Keeping one direction of a positive remainder for a cosh-type well in four-dimensional hyperbolic space

(a) A particle in four-dimensional hyperbolic space of curvature −1 has H = −∇² + V with V = cosh²r − 4 sech⁶r (ħ²/2m = 1), where r is the distance from a fixed point. E₀ is its lowest energy. Compare V with a solvable potential, then improve that bound by the Cauchy–Schwarz inequality.
(b) As in (a), with V = cosh²r − 8 sech⁶r.

Bounds are rounded outwards (lower ones down, upper ones up). Percentages come from the rounded numbers as printed.

(a) The ground state has no node, so work among radial states. Here ∇²ψ = ψ″ + 3ψ′ coth r, with weight sinh³r. Put y = sech²r ∈ (0, 1], so that y′ = −2y tanh r, tanh²r = 1 − y and V = 1/y − 4y³.

With the Pöschl–Teller potential V₀ = −99y/4, H₀ has levels eₙ = 9/4 − (3 − 2n)² for n < 3/2, and a continuum from 9/4. It has φ = (sech r)^(9/2) at energy e₀ = −27/4 and a gap Δ = 8 above it. The remainder P = V − V₀ − 39/4 is nonnegative,
  y(V − V₀ − 39/4) = 1 − 39y/4 + 99y²/4 − 4y⁴ = (y − 1/4)²[(1 − y)(6 + 4y) + 71/24] + (361/24)(y − 13/76)² ≥ 0
and dropping it gives E₀ ≥ −27/4 + 39/4 = 3.

Keep instead P ≥ |Pφ⟩⟨Pφ|/⟨P⟩ and H₀ ≥ e₀ + Δ(1 − |φ⟩⟨φ|). Their sum exceeds e₀ by at least the lower eigenvalue δ of a 2 × 2 matrix on the span of φ and Pφ, with trace Δ + ⟨P²⟩/⟨P⟩ and determinant Δ⟨P⟩. Averaging over the normalized φ², ⟨yⁿ⁺¹⟩/⟨yⁿ⟩ = (n + 3)/(n + 5), so ⟨1/y²⟩ = 6, ⟨1/y⟩ = 2, ⟨y⟩ = 3/5, ⟨y²⟩ = 2/5, ⟨y³⟩ = 2/7, ⟨y⁴⟩ = 3/14 and ⟨y⁶⟩ = 2/15. Then
  ⟨P⟩ = ⟨1/y − 39/4 + 99y/4 − 4y³⟩ = 2 − 39/4 + 297/20 − 8/7 = 417/70
  ⟨P²⟩ = ⟨1/y² − 39/(2y) + 2313/16 − 3861y/8 + 9673y²/16 + 78y³ − 198y⁴ + 16y⁶⟩ = 6 − 39 + 2313/16 − 11583/40 + 9673/40 + 156/7 − 297/7 + 32/15 = 76949/1680
  trace = 8 + (76949/1680)/(417/70) = 157013/10008 and determinant = 1668/35
so E₀ ≥ 3 + δ = 3 + 157013/20016 − √((157013/20016)² − 1668/35) > 7.11. From above, φ itself gives E₀ ≤ 3 + 417/70 = 627/70 < 8.96.

Take ψ = (1 − 3y/4)φ with φ = (sech r)^(9/2), so that ψ′/φ = (39y/8 − 9/2) tanh r. With ⟨y⁵⟩ = 1/6 as well,
  norm = ⟨1 − 3y/2 + 9y²/16⟩ = 1 − 9/10 + 9/40 = 13/40
  kinetic = ⟨81/4 − 513y/8 + 4329y²/64 − 1521y³/64⟩ = 81/4 − 1539/40 + 4329/160 − 1521/224 = 1143/560
  potential = ⟨1/y − 3/2 + 9y/16 − 4y³ + 6y⁴ − 9y⁵/4⟩ = 2 − 3/2 + 27/80 − 8/7 + 9/7 − 3/8 = 339/560
and E₀ ≤ (1143/560 + 339/560)/(13/40) = 57/7 < 8.15.

So 7.11 ≤ E₀ ≤ 8.15, a gap of 9.5% of the zero-point energy (10.9). Numerically (uncertified) E₀ ≈ 7.946. On the same scale the lower bounds 3.00 and 7.11 miss it by 45% and 7.7%, and the upper bounds 8.96 and 8.15 by 9.3% and 1.9%. The projection recovers 83% of what dropping P lost.

(b) Put y = sech²r ∈ (0, 1], so that y′ = −2y tanh r, tanh²r = 1 − y and V = 1/y − 8y³.

With the Pöschl–Teller potential V₀ = −99y/4, H₀ has levels eₙ = 9/4 − (3 − 2n)² for n < 3/2, and a continuum from 9/4. It has φ = (sech r)^(9/2) at energy e₀ = −27/4 and a gap Δ = 8 above it. The remainder P = V − V₀ − 19/2 is nonnegative,
  y(V − V₀ − 19/2) = 1 − 19y/2 + 99y²/4 − 8y⁴ = (y − 1/4)²[(1 − y)(12 + 8y) + 11/9] + (361/36)(y − 5/38)² ≥ 0
and dropping it gives E₀ ≥ −27/4 + 19/2 = 11/4.

Averaging over the normalized φ², ⟨yⁿ⁺¹⟩/⟨yⁿ⟩ = (n + 3)/(n + 5), so ⟨1/y²⟩ = 6, ⟨1/y⟩ = 2, ⟨y⟩ = 3/5, ⟨y²⟩ = 2/5, ⟨y³⟩ = 2/7, ⟨y⁴⟩ = 3/14 and ⟨y⁶⟩ = 2/15. Then
  ⟨P⟩ = ⟨1/y − 19/2 + 99y/4 − 8y³⟩ = 2 − 19/2 + 297/20 − 16/7 = 709/140
  ⟨P²⟩ = ⟨1/y² − 19/y + 559/4 − 1881y/4 + 9545y²/16 + 152y³ − 396y⁴ + 64y⁶⟩ = 6 − 38 + 559/4 − 5643/20 + 1909/8 + 304/7 − 594/7 + 128/15 = 26317/840
  trace = 8 + (26317/840)/(709/140) = 60349/4254 and determinant = 1418/35
so E₀ ≥ 11/4 + δ = 11/4 + 60349/8508 − √((60349/8508)² − 1418/35) > 6.71. From above, φ itself gives E₀ ≤ 11/4 + 709/140 = 547/70 < 7.82.

Take ψ = (1 − y/2)φ with φ = (sech r)^(9/2), so that ψ′/φ = (13y/4 − 9/2) tanh r. With ⟨y⁵⟩ = 1/6 as well,
  norm = ⟨1 − y + y²/4⟩ = 1 − 3/5 + 1/10 = 1/2
  kinetic = ⟨81/4 − 99y/2 + 637y²/16 − 169y³/16⟩ = 81/4 − 297/10 + 637/40 − 169/56 = 121/35
  potential = ⟨1/y − 1 + y/4 − 8y³ + 8y⁴ − 2y⁵⟩ = 2 − 1 + 3/20 − 16/7 + 12/7 − 1/3 = 103/420
and E₀ ≤ (121/35 + 103/420)/(1/2) = 311/42 < 7.41.

So 6.71 ≤ E₀ ≤ 7.41, a gap of 4.9% of the zero-point energy (14.2). Numerically (uncertified) E₀ ≈ 7.245. On the same scale the lower bounds 2.75 and 6.71 miss it by 32% and 3.8%, and the upper bounds 7.82 and 7.41 by 4.0% and 1.2%. The projection recovers 88% of what dropping P lost.